Exactly solvable pieces for the spin-1/2 Heisenberg model on a five-coordinated tetragonal net, J = (1, 1/2, 1)

Spins 1/2 sit on an infinite five-coordinated tetragonal net. Its 3D cell has eight sites (A1 to A8), and A7(0,−1,0) is A7 shifted by (0,−1,0) cells. Each cell's 20 bonds form three symmetry classes:
class 1, J₁ = 1: A1–A7, A1–A7(0,−1,0), A2–A3, A2–A3(1,0,0), A4–A6, A4–A6(0,1,0), A5–A8, A5–A8(−1,0,0) (making chains)
class 2, J₂ = 1/2: A1–A2, A1–A5, A2–A6(0,0,1), A3–A4(−1,0,1), A3–A7, A4–A8(0,1,0), A5–A6, A7–A8(−1,1,0) (making chains)
class 3, J₃ = 1: A1–A3(0,0,−1), A2–A4, A5–A7(0,−1,−1), A6–A8(0,0,−1) (making dimers)
H = Σ J Sᵢ·Sⱼ counts each bond once, with ħ = 1. Bound the ground-state energy per site, e.

Decimal bounds are rounded outwards (lower ones down, upper ones up). Gaps and percentages come from the printed numbers.

Let cₖ be the mean of ⟨S·S⟩ over class k. The classes have 1, 1 and 1/2 bonds per site, so e = c₁ + (1/2)c₂ + (1/2)c₃. An operator inequality on a small piece, averaged over its symmetry copies, constrains c₁, c₂ and c₃ in any state. Minimizing e under such constraints gives a lower bound. A piece's sites are numbered as listed, and a sum of spins shares its letter with its quantum number.

Single bonds allow −3/4 ≤ c₁, c₂, c₃ ≤ 1/4, so e ≥ −3/2, with the optimum c = (−3/4, −3/4, −3/4).

Stars.
(a) On the four-arm star {A1, A2, A7, A3(0,0,−1), A7(0,−1,0)}, K = S₂+S₃+S₄+S₅ and T = S₁+K give S₁·K = (1/2)T(T+1) − (1/2)K(K+1) − 3/8, with minimum −3/2 at (K, T) = (2, 3/2) (next −1 at (1, 1/2), then 0 at (0, 1/2)). Its bonds 1–3, 1–5 (class 1), 1–2 (class 2) and 1–4 (class 3) give 2c₁ + c₂ + c₃ ≥ −3/2, which the last optimum's −3 violates.
By (a), e = (1/2)(2c₁ + c₂ + c₃) ≥ −3/4, now at c = (−1/4, −1/4, −3/4).

Complete multipartite pieces.
(b) On the square {A1, A3, A2, A7} (opposite corners first), K = S₁+S₂, L = S₃+S₄ and T = K+L give K·L = (1/2)T(T+1) − (1/2)L(L+1) − (1/2)K(K+1), with minimum −2 at (K, L, T) = (1, 1, 0) (next −1 at (1, 1, 1)). Its bonds 1–4, 2–3 (class 1) and 1–3, 2–4 (class 2) give 2c₁ + 2c₂ ≥ −2, which the last optimum's −1 satisfies.
They gain nothing, as c = (−1/4, −1/4, −3/4) still satisfies the one inequality kept for these pieces.

Trial states give upper bounds.
Point the spins in a plane, with A1 at 0°, A2 at 125°, A3 at 315°, A4 at 290°, A5 at 230°, A6 at 100°, A7 at 185°, A8 at 55°, and turn them by 0°, 0° and 150° per cell along the three axes. Then c₁ = (1/8)cos 170° + (1/8)cos 175°, c₂ = (1/8)cos 125° + (1/8)cos 130° and c₃ = (1/4)cos 165°, so e ≤ −0.4443.
Put A3, A4, A5 and A7 down and A1, A2, A6 and A8 up, reversing with each step along the third axis. Then 8 of 8, 6 of 8 and 3 of 4 bonds are antiparallel, so c = (−1/4, −1/8, −1/8) and e ≤ −3/8 = −0.375.
On each antiparallel bond of class 1 or 3, with i up and j down, now apply exp(−2iθ SˣᵢSʸⱼ), and write s = sin θ, u = cos θ. These gates commute, and a partner of spin S shortens a site's mean spin by u^(2S). Summing 2S over a site's partners gives m = 2 (A1, A3) and 3 (A2, A4, A5, A6, A7, A8). With g = uᵐ⁻¹, a gated bond's ⟨S·S⟩ is multiplied by gᵢgⱼ + s(gᵢ + gⱼ), and any other's by u^(2S) for each partner that its ends don't share:
  c₁ = −(1/8)u³ − (1/8)u⁴ − (1/8)su − (3/8)su²
  c₂ = −(1/8)u⁶
  c₃ = −(1/8)u⁴ − (3/8)su²
At s = 0.35, c ≈ (−0.355155, −0.084460, −0.211423) and e ≤ −0.5030.
Or isolate the bonds {A1, A7}, {A2, A3}, {A4, A6} and {A5, A8}, repeated in every cell. Rotation-averaged ground states make all other bonds vanish. So e ≤ (−4 × 3/4)/8 = −3/8 = −0.375.

Each row keeps the pieces above it, except in the last column. Gaps run from the exact fractions above to the −0.5030 of the gated state, relative to its magnitude.
pieces added | inequalities kept for these pieces (the strongest for each left side) | e ≥ | gap | e ≥ from these and single bonds
single bonds | 6 | −1.5000 | 198% | −1.5000
stars | 13 | −0.7500 | 49% | −0.7500
complete multipartite pieces | 1 | −0.7500 | 49% | −1.2500
The last column also rests on:
  for complete multipartite pieces, e = (1/2)c₁ + (1/2)c₃ + (1/4)(2c₁ + 2c₂) ≥ −3/8 − 3/8 − 1/2 = −5/4
Of the inequalities kept in all rows together, twelve aren't printed above, as no bound in the table needs them.

So −0.7500 ≤ e ≤ −0.5030.

Varying J₂ alone also uses:
  2c₂ + c₃ ≥ −5/4, from equal weights on the three-arm star {A1, A2, A5, A3(0,0,−1)}
  2c₁ + c₃ ≥ −5/4, from equal weights on the three-arm star {A1, A7, A3(0,0,−1), A7(0,−1,0)}
  2c₁ + 2c₂ ≥ −3/2, from equal weights on the four-arm star {A1, A2, A5, A7, A7(0,−1,0)}
  2c₁ + 2c₂ + c₃ ≥ −7/4, from equal weights on the five-arm star {A1, A2, A5, A7, A3(0,0,−1), A7(0,−1,0)}
The bound is then a broken line:
J₂ | optimal c | e ≥
0 to 1 | (−1/4, −1/4, −3/4) | −5/8 − (1/4)J₂
1 to 2 | (−1/4, −1/2, −1/4) | −3/8 − (1/2)J₂